⁷⁵Rb in the p3/2–f5/2–p1/2 shell model with a surface delta force

⁷⁵Rb is modelled as nine protons and ten neutrons outside an inert ⁵⁶Ni core, in the finite basis of the orbits 1p3/2, 0f5/2 and 1p1/2 at ε = 0, 0.8 and 1.1 MeV. They interact only through the surface delta force −4πA δ(Ω₁₂), with all radial integrals set to 1 and A = 0.4 MeV. Bound the ground-state energy E, the lowest of 1,935 levels.

Bounds are rounded outwards (lower ones down, upper ones up). Gaps come from the printed numbers, and each set of other percentages is rounded to sum to 100%, counting any unlisted rest.

Diagonal elements of the interaction V, in MeV:
p3/2–p3/2, J = 0…3: −0.80, −0.48, −0.16, −0.48
p3/2–f5/2, J = 1…4: −1.44, −0.57, −0.30, −0.57 (T = 0) and 0, −0.14, 0, −0.46 (T = 1)
p3/2–p1/2, J = 1, 2: −0.80, −0.48 (T = 0) and 0, −0.32 (T = 1)
f5/2–f5/2, J = 0…5: −1.20, −0.65, −0.27, −0.37, −0.11, −0.57
f5/2–p1/2, J = 2, 3: −0.32, −0.80 (T = 0) and −0.48, 0 (T = 1)
p1/2–p1/2, J = 0, 1: −0.40, −0.40
Between J = 0 pairs in p3/2, f5/2, p1/2, V ≈ [−0.80, −0.98, −0.57; −0.98, −1.20, −0.69; −0.57, −0.69, −0.40].

Average over all determinants of protons (p3/2)⁴ (f5/2)⁵, neutrons (p3/2)⁴ (f5/2)⁶. Pair counts times means of the unrounded V, isospin 0 then 1, are 10·(−0.480) + 18·(−0.267) for p3/2–p3/2, 22·(−0.600) + 66·(−0.200) for p3/2–f5/2 and 17.5·(−0.514) + 37.5·(−0.240) for f5/2–f5/2. With Σε = 8.8, this centroid, which E can't exceed, is about −45.20.

H is the sum over 171 pairs of V + (ε₁ + ε₂)/18, whose lowest eigenvalues, with their (J, T), are at least −2.337 (0, 1), −2.336 (1, 0), −1.326 (1, 0), −1.308 (2, 0) and −1.299 (2, 1). So E ≥ 171·(−2.337) ≥ −399.63. By Sasaki's bound one pair state holds at most (19 − 1)/2 = 9 pairs, so filling the multiplets gives E ≥ 27·(−2.337) + 27·(−2.336) + 27·(−1.326) + 45·(−1.308) + 45·(−1.299) ≥ −279.29.

Minimizing ⟨H⟩ over two-body density matrices that obey necessary conditions gives a lower bound. Coupled to good angular momentum, the matrix has 63 entries, with ⟨T²⟩ ≥ 3/4. D, Q and G require ⟨O†O⟩ ≥ 0 for O = aa, a†a† and a†a, and T1 and T2 require ⟨O†O + OO†⟩ ≥ 0 for a†a†a† and a†a†a, in blocks labelled by the rank and isospin of O. Where a row's optimum clearly violates a block not yet imposed, one is named.
conditions | blocks, largest size | E ≥ | gap | violated eigenvalue | time
D | 10, 5 | −399.48 | 6860% | G(1, 0): −14 | 30 ms
DQ | 20, 5 | −63.50 | 260% | G(1, 0): −0.77 | 40 ms
DG | 22, 8 | −55.27 | 98% | Q(2, 0): −0.19 | 0.1 s
DQG | 32, 8 | −53.08 | 55% | T2(3/2, 1/2): −0.088 | 0.1 s
+T1 | 45, 22 | −53.08 | 55% | T2(3/2, 1/2): −0.088 | 0.2 s
+T2 | 60, 66 | −51.96 | 33% | – | 1 s
From above, Hartree–Fock (0.2 s) gives −49.03 and diagonalization (1,935 states, 0.3 s) gives −50.29. So −51.96 ≤ E ≤ −50.29 MeV, with the lower bound from the +T2 row, whose own certificate isn't printed. Gaps to that upper bound are shares of 5.09 MeV, the trial state's gain below the centroid.

In the trial state, the DQG certificate's squares make up its gap of 2.79 MeV (G 60%, Q 40%). Of its 12 G blocks, these matter most. Listed, from unrounded values, are the lowest eigenvalue at the DQ optimum, the MeV lost if the block is dropped, its squares' value in the trial state, and the main transitions in its leading square.
block | eigenvalue | loss | value | transitions
(1, 0) | −0.77 | 2.9 | 0.42 | 50% f5/2→f5/2, 40% p3/2→p3/2, 7% f5/2→p3/2
(1, 1) | −0.09 | 0.21 | 0.60 | 36% f5/2→p3/2, 21% f5/2→f5/2, 18% p1/2→p1/2
(2, 0) | −0.72 | 0.18 | 0.35 | 37% p1/2→p3/2, 30% p1/2→f5/2, 19% f5/2→p1/2
(3, 0) | −0.72 | 0.056 | 0.30 | 40% f5/2→p3/2, 23% f5/2→f5/2, 20% p3/2→p3/2

The orbits' occupations (uncertified), and the number of pairs in the fullest J = 0 isotriplet, with I the total spin:
optimum | p3/2 | f5/2 | p1/2 | pairs | ⟨I²⟩
DQ | 6.70 | 9.32 | 2.98 | 11.72 | −87.3
DQG | 7.04 | 9.50 | 2.46 | 3.53 | 0.01
+T1 | 7.04 | 9.50 | 2.46 | 3.53 | 0.01
+T2 | 7.03 | 9.45 | 2.52 | 3.01 | 0.1
Hartree–Fock | 7.25 | 9.21 | 2.54 | 2.52 | 18.8
diagonalization | 7.18 | 9.22 | 2.60 | 2.63 | 3.8
The +T2 optimum is still no state, as an odd number of nucleons has ⟨I²⟩ ≥ 3/4.

Neighbouring nuclei, with the same H, have these two lower bounds and upper bound:
nucleus | DQG | +T2, proton number fixed exactly | E ≤
⁷³Rb | −47.33 | −44.34 | −42.75
⁷⁴Rb | −50.65 | −48.68 | −46.54
⁷⁵Rb | −53.08 | −51.47 | −50.29
⁷⁶Rb | −54.96 | −53.25 | −52.18
For ⁷⁵Rb itself, fixing the proton number sharpens the result to E ≥ −51.47 MeV. Removing a neutron from ⁷⁵Rb changes E by 1.61 to 4.93 MeV. E(⁷⁴Rb) + E(⁷⁶Rb) − 2E(⁷⁵Rb) is between −1.35 and 4.22, which leaves its sign open.